Two-electron density-matrix bounds for quintet RuS, (12e, 9o)

The bond length is set to 2.10 Å. H is the Coulomb Hamiltonian of 12 electrons in the 9 natural orbitals of a ⁵A₁ CASSCF/def2-TZVP (core potential on Ru) solution, with 10 inner orbitals (6 a₁, 2 b₁, 2 b₂) kept full. This finite model is defined by its integrals in double precision, and its lower bounds say nothing about the continuum.

Orbitals (C2v labels; main atomic weights):
1 (a₁): Ru 4dδ
2 (b₁), 3 (b₂): π; S 3p 65%, Ru 4d 34%
4 (a₁): σ; S 3p 63%, Ru 4d 32%
5 (b₁), 6 (b₂): π*; Ru 4d 65%, S 3p 33%
7 (a₁): mixed σ; Ru 4d 50%, Ru 5s 36%
8 (a₂): Ru 4dδ
9 (a₁): σ*; Ru 5s 52%, S 3p 22%

The determinant Φ with occupations |222211110⟩ and unpaired spins up lies at −491.6356 hartree. E is H's lowest quintet eigenvalue, in millihartree (mEh) from there, and −E will be called the correlation energy. How closely does each positivity condition bound E, and what does it forbid?

Energy bounds are rounded outwards (lower ones down, upper ones up). The gaps and percentages that follow come from the printed numbers, and are rounded down where marked ≥.

⟨H⟩ is linear in the one- and two-electron density matrices (the moments), so its minimum under conditions that every state obeys is a lower bound, here certified in interval arithmetic. The minimizing moments are called the optimum. With annihilators a, occupations n = a†a and their total N, ⟨B†B⟩ ≥ 0 for any linear combination B of monomials aa (D), a†a† (Q) or a†a (G). For aaa (T1) or a†aa (T2), the three-electron terms cancel in ⟨B†B + BB†⟩ ≥ 0. With S_z = S = 2, the sum rules are ⟨X(N↑ − 8)⟩ = ⟨X(N↓ − 4)⟩ = ⟨XS₊⟩ = 0 for X = 1 or a†a. They fix 28 ↑↑, 32 ↑↓ and 6 ↓↓ electron pairs, and 0, 5 and 10 hole pairs. The 1,279 distinct moments fill blocks of these sizes.
operators | A₁ | A₂ | B₁ | B₂
D, Q, ΔS_z = 0 | 25 | 16 | 20 | 20
D, Q, ΔS_z = ±1 | 8 | 8 | 10 | 10
G, ΔS_z = 0 | 50 | 32 | 40 | 40
G, ΔS_z = ±1 | 25 | 16 | 20 | 20
T1, ΔS_z = ±1/2 | 80 | 80 | 82 | 82
T1, ΔS_z = ±3/2 | 16 | 24 | 22 | 22
T2, ΔS_z = ±1/2 | 276 | 249 | 264 | 264
T2, ΔS_z = ±3/2 | 80 | 80 | 82 | 82

H couples Φ by V = 87 mEh to a function with occupations |211222110⟩ that lies Δ = 393 above it, so those two alone reach about Δ/2 − √(V² + Δ²/4) = −18. Full CI (270 ⁵A₁ functions) gives a state Ψ with the leading weights |222211110⟩ 0.901, |211222110⟩ 0.022, |212121111⟩ 0.014, |221112111⟩ 0.014, |222011112⟩ 0.0076, |212121210⟩ 0.0067 and occupations 1.991, 1.947, 1.947, 1.921, 1.052, 1.052, 1.023, 1.004, 0.063. Another quintet lies only about 3.5 mEh higher, so an optimum may resemble a mixture of states more than Ψ. Ψ proves E ≤ −66.985 and is numerically exact, so a lower bound's gap to that is its own slack. Among cheaper upper bounds, CISD (81 functions) gives −60.4, CISDT (207 functions) gives −66.12 and CISDTQ (266 functions) gives −66.984, with excitations counted by orbital occupations.

In the ladder, Pauli caps each spin orbital at one electron. An eigenvalue is the least value of a condition's mean square over B with coefficients of norm 1, and the last column has those below −10⁻⁵ of the next two conditions, at each optimum.
conditions | E ≥ | gap | gap over −E | seconds | eigenvalues
D | −7138 | 7071.015 | 10556% | 0.8 | Q −4.6, G −31
D+Pauli | −5584 | 5517.015 | 8236% | 0.7 | Q −1.0, G −8.6
DQ | −414 | 347.015 | 518% | 0.8 | G −1.1, T1 −0.44
DG | −80.99 | 14.005 | 21% | 1.1 | Q −0.032, T1 −0.030
DQG | −72.64 | 5.655 | 8.4% | 1.2 | T1 −0.019, T2 −0.033
DQG+T1 | −70.22 | 3.235 | 4.8% | 2.3 | T2 −0.0076
DQG+T2 | −67.446 | 0.461 | 0.69% | 18 | T1 −0.00013
DQG+T1+T2 | −67.444 | 0.459 | 0.69% | 19 | –

D alone lets orbital 8 [Ru 4dδ] hold 5.61 electrons, and Pauli closes 22% of the D gap.

The D+Pauli optimum violates Q, for example on orbitals 1, 8 [Ru 4dδ]. For B = a†₁↑a†₈↑, B†B = (1−n₁↑)(1−n₈↑) = 1 − n₁↑ − n₈↑ + n₁↑n₈↑ has the rounded mean 0.000 in Ψ, but −1.000 in that optimum. In all, Q closes 94% of the D+Pauli gap. Imposing this inequality alone gives E ≥ −5541, or 0.8% of the gain from Q. All of Q on these 2 orbitals gives E ≥ −5523, or 1.2% of that gain.

The DQ optimum violates G, for example on orbitals 1 [Ru 4dδ] and 4 [σ]. For B = a†₄↓a₁↓, B†B = n₁↓(1−n₄↓) = n₁↓ − n₁↓n₄↓ has the mean 0.047 in Ψ, but −0.192 in that optimum. In all, G closes 98% of the DQ gap. Imposing this inequality alone gains next to nothing. All of G on these 2 orbitals gains next to nothing.

The DG optimum violates Q, for example on orbitals 4 [σ] and 9 [σ*]. For B = a†₄↑a†₉↑, B†B = (1−n₄↑)(1−n₉↑) = 1 − n₄↑ − n₉↑ + n₄↑n₉↑ has the rounded mean 0.000 in Ψ, but −0.018 in that optimum. In all, Q closes 60% of the DG gap. Imposing this inequality alone gives E ≥ −78.91, or 25% of the gain from Q. All of Q on these 2 orbitals gives E ≥ −78.76, or 27% of that gain.

The DQG optimum violates T1, for example on orbitals 1 [Ru 4dδ], 2, 3 [π], 5 [π*] and 8 [Ru 4dδ]. Take B₁ = a₃↓a₂↓a₁↓ and B₂ = a₈↓a₅↓a₂↓ (braces are anticommutators).
rounded mean of | Ψ | DQG
{B₁†, B₁} = n₁↓n₂↓n₃↓ + (1−n₁↓)(1−n₂↓)(1−n₃↓) = 1 − n₁↓ − n₂↓ − n₃↓ + n₁↓n₂↓ + n₁↓n₃↓ + n₂↓n₃↓ | 0.920 | 0.893
{B₂†, B₂} = n₂↓n₅↓n₈↓ + (1−n₂↓)(1−n₅↓)(1−n₈↓) | 0.002 | 0.000
{B₁†, B₂} = −[n₂↓ + (1−n₂↓)]a†₁↓a†₃↓a₈↓a₅↓ = −a†₁↓a†₃↓a₈↓a₅↓ | 0.037 | 0.069
In the last column B₂ has a mean square of about zero, which by Cauchy–Schwarz leaves no room for such a cross term. For B = B₁ − 8B₂, ⟨B†B + BB†⟩ = 0.893 + 64×0.000 − 16×0.069 = −0.211, against 0.456 in Ψ. In all, T1 closes 43% of the DQG gap. Imposing this 2×2 block alone gains next to nothing. All of T1 on these 5 orbitals gives E ≥ −72.51, or 5.4% of the gain from T1.

The DQG optimum violates T2, for example on orbitals 3 [π] and 5, 6 [π*]. For B = a†₅↓a₆↓a₃↓, {B†, B} = n₃↓(1−n₅↓)n₆↓ + (1−n₃↓)n₅↓(1−n₆↓) = n₅↓ − n₃↓n₅↓ + n₃↓n₆↓ − n₅↓n₆↓ has the mean 0.004 in Ψ, but −0.003 in that optimum. In all, T2 closes 92% of the DQG gap. Imposing this inequality alone gives E ≥ −72.62, or 0.4% of the gain from T2. All of T2 on these 3 orbitals gives E ≥ −72.61, or 0.6% of that gain.

The DQG+T1 optimum violates T2, for example on orbitals 1 [Ru 4dδ], 2, 3 [π] and 5, 6 [π*]. Take B₁ = a†₁↑a₆↓a₅↓, B₂ = a†₁↑a₃↓a₂↓, B₃ = a†₁↑a₅↓a₃↓ and B₄ = a†₁↑a₆↓a₂↓.
rounded mean of | Ψ | DQG+T1
{B₁†, B₁} = (1−n₁↑)n₅↓n₆↓ + n₁↑(1−n₅↓)(1−n₆↓) = n₁↑ − n₁↑n₅↓ − n₁↑n₆↓ + n₅↓n₆↓ | 0.92016 | 0.91138
{B₂†, B₂} = (1−n₁↑)n₂↓n₃↓ + n₁↑(1−n₂↓)(1−n₃↓) | 0.02713 | 0.02889
{B₃†, B₃} = (1−n₁↑)n₃↓n₅↓ + n₁↑(1−n₃↓)(1−n₅↓) | 0.02402 | 0.02706
{B₄†, B₄} = (1−n₁↑)n₂↓n₆↓ + n₁↑(1−n₂↓)(1−n₆↓) | 0.02402 | 0.02706
{B₁†, B₂} = [(1−n₁↑) + n₁↑]a†₅↓a†₆↓a₃↓a₂↓ = a†₅↓a†₆↓a₃↓a₂↓ | 0.14328 | 0.15255
{B₁†, B₃} = −[(1−n₁↑)n₅↓ − n₁↑(1−n₅↓)]a†₆↓a₃↓ = (n₁↑ − n₅↓)a†₆↓a₃↓ | 0.01096 | 0.01606
{B₁†, B₄} = [(1−n₁↑)n₆↓ − n₁↑(1−n₆↓)]a†₅↓a₂↓ = −(n₁↑ − n₆↓)a†₅↓a₂↓ | 0.01096 | 0.01606
{B₂†, B₃} = −[(1−n₁↑)n₃↓ − n₁↑(1−n₃↓)]a†₂↓a₅↓ = (n₁↑ − n₃↓)a†₂↓a₅↓ | 0.01084 | 0.01186
{B₂†, B₄} = [(1−n₁↑)n₂↓ − n₁↑(1−n₂↓)]a†₃↓a₆↓ = −(n₁↑ − n₂↓)a†₃↓a₆↓ | 0.01084 | 0.01186
{B₃†, B₄} = [(1−n₁↑) + n₁↑]a†₃↓a†₅↓a₆↓a₂↓ = a†₃↓a†₅↓a₆↓a₂↓ | 0.01924 | 0.02102
For B = 3B₁ − 19B₂ + 4B₃ + 4B₄, the last column gives ⟨B†B + BB†⟩ = 9×0.91138 + 361×0.02889 + 16×0.02706 + 16×0.02706 − 114×0.15255 + 24×0.01606 + 24×0.01606 − 152×0.01186 − 152×0.01186 + 32×0.02102 = −0.05499, against 0.35649 in Ψ. In all, T2 closes 86% of the DQG+T1 gap. Imposing this 4×4 block alone gains next to nothing. All of T2 on these 5 orbitals gains next to nothing.

The optima's moments, here and above, are uncertified. In this selection, n with no arrow counts both spins, and S is an orbital's spin.
rounded mean of | Ψ | DQG+T1+T2 | DQG+T1 | DQG | DQ
n₁ | 1.991 | 1.979 | 1.962 | 1.903 | 1.317
n₂, n₃ | 1.947 | 1.946 | 1.940 | 1.937 | 1.651
n₄ | 1.921 | 1.918 | 1.914 | 1.912 | 1.515
n₅, n₆ | 1.052 | 1.053 | 1.057 | 1.066 | 1.266
n₇ | 1.023 | 1.024 | 1.030 | 1.034 | 1.351
n₈ | 1.004 | 1.012 | 1.023 | 1.066 | 1.252
n₉ | 0.063 | 0.069 | 0.077 | 0.079 | 0.733
a†₉↑a†₉↓a₄↓a₄↑ | −0.086 | −0.090 | −0.096 | −0.102 | −0.181
a†₉↑a†₉↓a₂↓a₂↑ | −0.014 | −0.015 | −0.020 | −0.020 | 0.029
a†₉↑a†₉↓a₁↓a₁↑ | −0.013 | −0.014 | −0.020 | −0.021 | 0.009
S₇·S₈ | 0.243 | 0.240 | 0.237 | 0.225 | 0.043
S₅·S₈ | 0.236 | 0.234 | 0.231 | 0.220 | 0.106

So −67.444 ≤ E ≤ −66.985. CISD provably holds at least 60.4/72.64 ≥ 83.1% of the correlation energy by DQG, and 60.4/67.444 ≥ 89.5% by DQG+T1+T2.